Consistent marginals for the spin-½ XX chain with a field along x

Each site n ∈ ℤ has a spin Sₙ of length ½ (ħ = 1), and

H = Σₙ [−(SˣₙSˣₙ₊₁ + SʸₙSʸₙ₊₁) − 1.5 Sˣₙ].

Bound the ground-state energy per site, e, by requiring a cluster's density matrix to look translation invariant.

Gaps and percentages come from the printed, rounded numbers.

On S₁…S₄, sharing each term equally among its copies gives

K = −(1/3) (Sˣ₁Sˣ₂ + Sʸ₁Sʸ₂ + Sˣ₂Sˣ₃ + Sʸ₂Sʸ₃ + Sˣ₃Sˣ₄ + Sʸ₃Sʸ₄) − (3/8) (Sˣ₁ + Sˣ₂ + Sˣ₃ + Sˣ₄),

whose translates add up to H. The lowest of the 16 levels of K is −1.021543. So e ≥ −1.02155 (bounds are verified and rounded outwards). Averaged over translations, the true state has the same reduced density matrix (marginal) on S₁S₂S₃ and S₂S₃S₄, and minimizing ⟨K⟩ under that condition raises the bound to −1.01593. To see what matters, each row below requires one more operator to have the same mean on all its copies in the cluster. Each was picked for its gain and simplicity, from up to 13 tried at that step.

operator | copies' means in the previous optimal density matrix | e ≥ | part of the full gain so far
Sˣₙ | 0.492, 0.486, 0.486, 0.492 | −1.01854 | 54%
SˣₙSˣₙ₊₁ + SʸₙSʸₙ₊₁ | 0.294, 0.263, 0.294 | −1.01593 | 100%

The multipliers of these conditions add terms that cancel between translates. Rounded, they give the certificate

K′ = −0.25 (Sˣ₁Sˣ₂ + Sʸ₁Sʸ₂) − 0.5 (Sˣ₂Sˣ₃ + Sʸ₂Sʸ₃) − 0.25 (Sˣ₃Sˣ₄ + Sʸ₃Sʸ₄) + 0.1 Sˣ₁ − 0.85 Sˣ₂ − 0.85 Sˣ₃ + 0.1 Sˣ₄.

The lowest of the 16 levels of K′ is −1.015964. So e ≥ −1.01597. The last row's −1.01593 uses the multipliers before rounding, in a separate certificate.

On S₁…S₅, equal shares give −1.019967, and equal marginals on S₁…S₄ and S₂…S₅ give −1.015698.

operator | copies' means in the previous optimal density matrix | e ≥ | part of the full gain so far
SˣₙSˣₙ₊₁ | 0.247, 0.244, 0.244, 0.247 | −1.016105 | 90%
Sˣₙ | 0.494, 0.491, 0.489, 0.491, 0.494 | −1.015715 | 99.6%

Rounded, the multipliers of these conditions give

K″ = −0.25 (Sˣ₁Sˣ₂ + Sʸ₁Sʸ₂) − 0.25 (Sˣ₂Sˣ₃ + Sʸ₂Sʸ₃) − 0.25 (Sˣ₃Sˣ₄ + Sʸ₃Sʸ₄) − 0.25 (Sˣ₄Sˣ₅ + Sʸ₄Sʸ₅) − 0.145 Sˣ₁ − 0.46 Sˣ₂ − 0.29 Sˣ₃ − 0.46 Sˣ₄ − 0.145 Sˣ₅ + 0.535 Sˣ₁Sˣ₂ − 0.535 Sˣ₂Sˣ₃ − 0.535 Sˣ₃Sˣ₄ + 0.535 Sˣ₄Sˣ₅.

The lowest of the 32 levels of K″ is −1.0157161. So e ≥ −1.015717. The last row's −1.015715 uses the multipliers before rounding, and the full −1.015698 uses all the conditions, in separate certificates.

Matrix-product states of bond dimension χ give e ≤ −1.015652 (χ = 2) and −1.015655 (χ = 4 to 32). The best product state found has −1.000000, so the correlation energy is about 0.015655. The table's three lower bounds impose no condition, equal means for the terms of H, and equal marginals. The gap from the third to −1.015655 is given relative to the correlation energy.

cluster | states | no condition | terms of H | marginals | gap | time
S₁S₂ | 4 | −1.041 | −1.041 | −1.041 | 162% | 0.01 s
S₁S₂S₃ | 8 | −1.0250 | −1.0176 | −1.0176 | 12% | 0.01 s
S₁…S₄ | 16 | −1.02155 | −1.01593 | −1.01593 | 1.8% | 0.01 s
S₁…S₅ | 32 | −1.019967 | −1.015707 | −1.015698 | 0.27% | 0.02 s
S₁…S₆ | 64 | −1.0191 | −1.015672 | −1.015663 | 0.051% | 0.1 s
S₁…S₇ | 128 | −1.0185 | −1.015664 | −1.015657 | 0.013% | 3 s

Hence −1.015657 ≤ e ≤ −1.015655. The lower bound comes from the marginals on S₁…S₇, by a separate certificate that is not printed.

uncertified mean | optimum on 4 spins | on 7 | trial state
SˣₙSˣₙ₊₁ + SʸₙSʸₙ₊₁ | 0.278 | 0.277 | 0.277
Sˣₙ | 0.492 | 0.492 | 0.492

The optimum has entropy under 0.01 bits on S₁…S₄ but 0.07 on S₁S₂S₃, a drop that no translation-invariant state can have. On S₁…S₇ the drop is 0.066 bits.

With coefficient g on O = Sˣₙ, equal marginals within S₁…S₆ and freshly optimized trial states with χ ≤ 16 give:

g | e ≥ | e ≤ | product state | gap | ⟨O⟩ at the optimum | in the trial state
−0.375 | −0.47385 | −0.47348 | −0.43750 | 1.0% | 0.456 | 0.458
−0.75 | −0.650159 | −0.650093 | −0.625000 | 0.26% | 0.480 | 0.480
−1.5 | −1.015663 | −1.015655 | −1.000000 | 0.051% | 0.492 | 0.492
−2.25 | −1.386380 | −1.386377 | −1.375000 | 0.026% | 0.496 | 0.496
−3 | −1.758937 | −1.758936 | −1.750000 | 0.011% | 0.497 | 0.497